Deep tunnelling of CD₃ in methyl dithioformate

The CD₃ group of methyl dithioformate (SMILES CSC=S), with the dihedral S–C–S–C near 180°, turns about its C–S bond. In cm⁻¹, on 2π-periodic functions,

H = −3.05 d²/dφ² + V, V = 268(1 − cos 3φ)/2 + 4(1 − cos 6φ)/2.

V was fitted to MP2/def2-TZVP energies along a relaxed scan, and F = 3.05 comes from the reduced moment of inertia; the rounded numbers define H.

The ground state, of energy E₀, has period 2π/3. The lowest level whose state gains a phase exp(2πi/3) over that angle lies higher by δ. Bound δ without subtracting two energies. All claims are about this model, not about experiment.

Bounds on E₀, δ and the integrals M and R are rounded outwards (lower ones down, upper ones up), but the tabulated q± and ψ± to the nearest. Ratios, percentages and bounds on δ come from the printed numbers.

Put θ = 3φ, let ψ be the ground state, and write M = ∫ψ² dθ and R = ∫ψ⁻² dθ over one period. Write the other state as fψ, with f(θ + 2π) = exp(2πi/3)f(θ). Then δ = min 27.45∫ψ²|f′|²/∫ψ²|f|². Over any period f changes by √3|f|, so by Cauchy–Schwarz 3|f|² ≤ R∫ψ²|f′|², and δ ≥ 82.35/(MR). Since 4·4 < 268, V rises all the way from θ = 0 to π, and ψ falls. Now try f = 1 + (exp(2πi/3) − 1)t, with t(θ) = R⁻¹∫₀^θ ψ⁻². It has |f|² = 1 − 3t(1 − t), and ψ²t ≤ θ/R up to π, so ∫ψ²|f|² ≥ M − 3π²/R and δ ≤ 82.35/(MR − 3π²).

A rough E₀ is enough. With c = cos θ, exp(1.47c) has local energy 78.6833 − 93.6485c + 55.3167c² ≥ 39, which is Barta's lower bound. The state cos^6(θ/2) has ⟨c⟩ = 6/7 and energy 27.45·6²/44 + 268/14 + 4·13/(7·8) ≈ 22.46 + 19.14 + 0.93. So 39 ≤ E₀ ≤ 42.6.

Start at the barrier top with ψ = 1, ψ′ = 0, and follow ψ″ = qψ, q = (V − E₀)/27.45, into the well. By Sturm's comparison a larger q makes ψ larger. On 8 steps of 22.5°, use q₊ = (max V − 39)/27.45 or q₋ = (min V − 42.6)/27.45, with values of ψ± at each step's end:

θ | V | q₋ | q₊ | ψ₋ | ψ₊
180° to 157.5° | 268.0 to 258.4 | 7.861 | 8.342 | 1.67 | 1.72
157.5° to 135° | 258.4 to 230.8 | 6.854 | 7.992 | 4.38 | 4.81
135° to 112.5° | 230.8 to 188.7 | 5.322 | 6.986 | 11.3 | 13.9
112.5° to 90° | 188.7 to 138.0 | 3.475 | 5.453 | 25.9 | 36.7
90° to 67.5° | 138.0 to 86.1 | 1.586 | 3.607 | 50.0 | 85.1
67.5° to 45° | 86.1 to 41.2 | −0.04926 | 1.717 | 78.9 | 166
45° to 22.5° | 41.2 to 10.8 | −1.159 | 0.08188 | 99.8 | 267
22.5° to 0° | 10.8 to 0.0 | −1.552 | −1.028 | held | 345

The first entries are cosh(2.804π/8) and cosh(2.888π/8). ψ₋ is held constant from the step on which it would turn down, since the true ψ keeps rising. Integrating exactly, M ≤ 2∫ψ₊² ≤ 130000 and R ≤ 2∫ψ₋⁻² ≤ 0.721, which already proves δ ≥ 0.000878 cm⁻¹. The table refines the steps, and its starred rows use 42.082 ≤ E₀ ≤ 42.083, from 9 plane waves and a Schur complement.

steps | M | R | δ | upper/lower | time
8 | [19000, 130000] | [0.694, 0.721] | [0.000878, 0.00626] | 7.1 | 1 ms
20 | [34000, 80400] | [0.696, 0.709] | [0.00144, 0.00349] | 2.4 | 3 ms
100 | [45200, 61500] | [0.6980, 0.7051] | [0.00189, 0.00262] | 1.39 | 9 ms
500 | [47800, 58200] | [0.6984, 0.7046] | [0.00200, 0.00247] | 1.24 | 40 ms
2500 | [48400, 57600] | [0.6985, 0.7045] | [0.00202, 0.00244] | 1.21 | 200 ms
2500* | [49590, 49880] | [0.703525, 0.703574] | [0.002346, 0.002363] | 1.0072 | 200 ms
20000* | [49714, 49752] | [0.7035458, 0.7035533] | [0.0023526, 0.0023565] | 1.0017 | 1.3 s

At 2500 steps the rough E₀ accounts for 96% of ln(upper/lower). In the end E₀ is known to 0.001 cm⁻¹ and δ to 3.9×10⁻⁶, or 0.17% of itself; subtraction would need both levels to 8 digits (uncertified, it gives 0.0023538). Half a tunnelling period of the CD₃ group in methyl dithioformate is about 7.1×10⁻⁹ s. Mathieu's deep-well formula 164.7·√(2/π)·s^(3/4)·exp(−4√s), with s = 268/27.45 ≈ 9.76321 and the term 4(1 − cos 6φ)/2 ignored, gives 0.00271, or 1.15 times the lower bound.

Gaps and ratios use the printed bounds unless stated. Intermediate decimals and uncertified values are each rounded from full precision. The final bounds are the row with 20000 steps, and the worked staircase is the first row.